Seven quantum particles joined as a network of 12 bonds: bounds from springs

Seven distinguishable particles of mass 1, except that numbers 3 and 4 have mass 4, move in the three-dimensional continuum at zero total momentum. They are bonded along 14, 16, 17, 23, 26, 27, 35, 37, 45, 46, 56, 57, and H = Σpᵢ²/2mᵢ + Σ_bonds v(r), with ħ = 1. Bound the ground-state energy E for v = √r and v = r⁴.

Bounds are rounded outwards (lower ones down, upper ones up), and the constants in their formulas in the safe direction. Percentages come from the printed numbers.

If the kinetic energy is at least Σap², with each p conjugate to its bond, then E is at least the sum of the lowest levels e(a) of ap² + v. The naive split divides each particle's 1/2m equally among its bonds. Any springs kr²/2 on the bonds give a split that wastes nothing: if their ground state has ⟨r²⟩ = (3/2)D on a bond, then a = kD²/2 and p = Σₗ⟨rₗ·r⟩pₗ/⟨r²⟩ (optimized Hall–Post). In the tables D, a and e are rounded down in turn, and sums count each bond of a row. For k = 1 the normal modes' z = ω² solve (4z³ − 31z² + 67z − 29)(4z³ − 47z² + 165z − 169) = 0, and are 0.574, 1.83, 3.10, 3.74, 4.08, 6.19, so Σω = ΣD ≈ 10.31.
bonds | naive a | D | a
14, 23 | 1/6 + 1/24 = 5/24 | 0.78567 | 0.30863
16, 27 | 1/6 + 1/8 = 7/24 | 0.97422 | 0.47455
17, 26 | 1/6 + 1/8 = 7/24 | 1.00610 | 0.50611
35, 45 | 1/24 + 1/8 = 1/6 | 0.73857 | 0.27274
37, 46 | 1/24 + 1/8 = 1/6 | 0.72392 | 0.26203
56, 57 | 1/8 + 1/8 = 1/4 | 0.92608 | 0.42881

For v = √r, scaling gives e(a) ≥ 1.83339 a^(1/5). The best springs obey k ∝ 1/D^(3/4), solved by iteration (0.06 s) and rounded.
bond | naive e | e at k = 1 | tuned k | D | a | e
14 (×2) | 1.339 | 1.4492 | 0.93 | 0.83832 | 0.32679 | 1.4659
16 (×2) | 1.432 | 1.5794 | 0.77 | 1.07880 | 0.44806 | 1.5614
17 (×2) | 1.432 | 1.5999 | 0.74 | 1.12981 | 0.47229 | 1.5779
35 (×2) | 1.281 | 1.4138 | 1 | 0.76243 | 0.29064 | 1.4319
37 (×2) | 1.281 | 1.4025 | 1 | 0.75912 | 0.28813 | 1.4294
56 (×2) | 1.389 | 1.5477 | 0.81 | 1.00095 | 0.40576 | 1.5307
Summing over bonds gives E ≥ 16.308 (naive), 17.9850 (k = 1) and 17.9944 (tuned k). Parabolas α + 0.282 kr²/2 that touch v lie above it, so envelope theory gives Σα + (3/2)Σω ≤ 11.427 + 14.337 × √0.282, and E ≤ 19.041. A Gaussian with variances sD has ⟨H⟩ ≤ 3.5841/s + 14.492 s^(1/4), so E ≤ 18.076 at s = 0.991. Write it as exp(−ρ²/4s). Any function of this hyperradius ρ sees at most −0.79647∇² + 7.1101 √ρ in 18 dimensions, the operator that reproduces those terms, so E ≤ 18.060.
Thus 17.9944 ≤ E ≤ 18.060. Relative to the best upper bound, the three splits fall short by 9.7%, 0.42% and 0.36%, and the envelope misses by 5.4%. Tuning the springs closes 13% of the gap left at k = 1.

For v = r⁴, scaling gives e(a) ≥ 3.79967 a^(2/3). The best springs obey k ∝ D, solved by iteration (0.06 s) and rounded.
bond | naive e | e at k = 1 | tuned k | D | a | e
14 (×2) | 1.335 | 1.7352 | 0.82 | 0.84460 | 0.29247 | 1.6741
16 (×2) | 1.671 | 2.3117 | 0.98 | 1.00747 | 0.49734 | 2.3851
17 (×2) | 1.671 | 2.4131 | 1 | 1.03019 | 0.53064 | 2.4904
35 (×2) | 1.150 | 1.5980 | 0.79 | 0.80905 | 0.25855 | 1.5420
37 (×2) | 1.150 | 1.5558 | 0.77 | 0.78726 | 0.23861 | 1.4617
56 (×2) | 1.507 | 2.1606 | 0.95 | 0.97315 | 0.44983 | 2.2307
Summing over bonds gives E ≥ 16.968 (naive), 23.5488 (k = 1) and 23.5680 (tuned k). Parabolas α + 3.36 kr²/2 that touch v lie below it, so envelope theory gives Σα + (3/2)Σω ≥ −6.707 + 14.639 × √3.36, and E ≥ 20.126. A Gaussian with variances sD has ⟨H⟩ ≤ 3.6600/s + 150.34 s², so E ≤ 23.867 at s = 0.23. Functions of its hyperradius see at most −0.81334∇² + 0.41762 ρ⁴ in 18 dimensions, so E ≤ 23.788.
Thus 23.5680 ≤ E ≤ 23.788. Relative to the best upper bound, the three splits fall short by 29%, 1.0% and 0.92%, and the envelope misses by 15%. Tuning the springs closes 8% of the gap left at k = 1.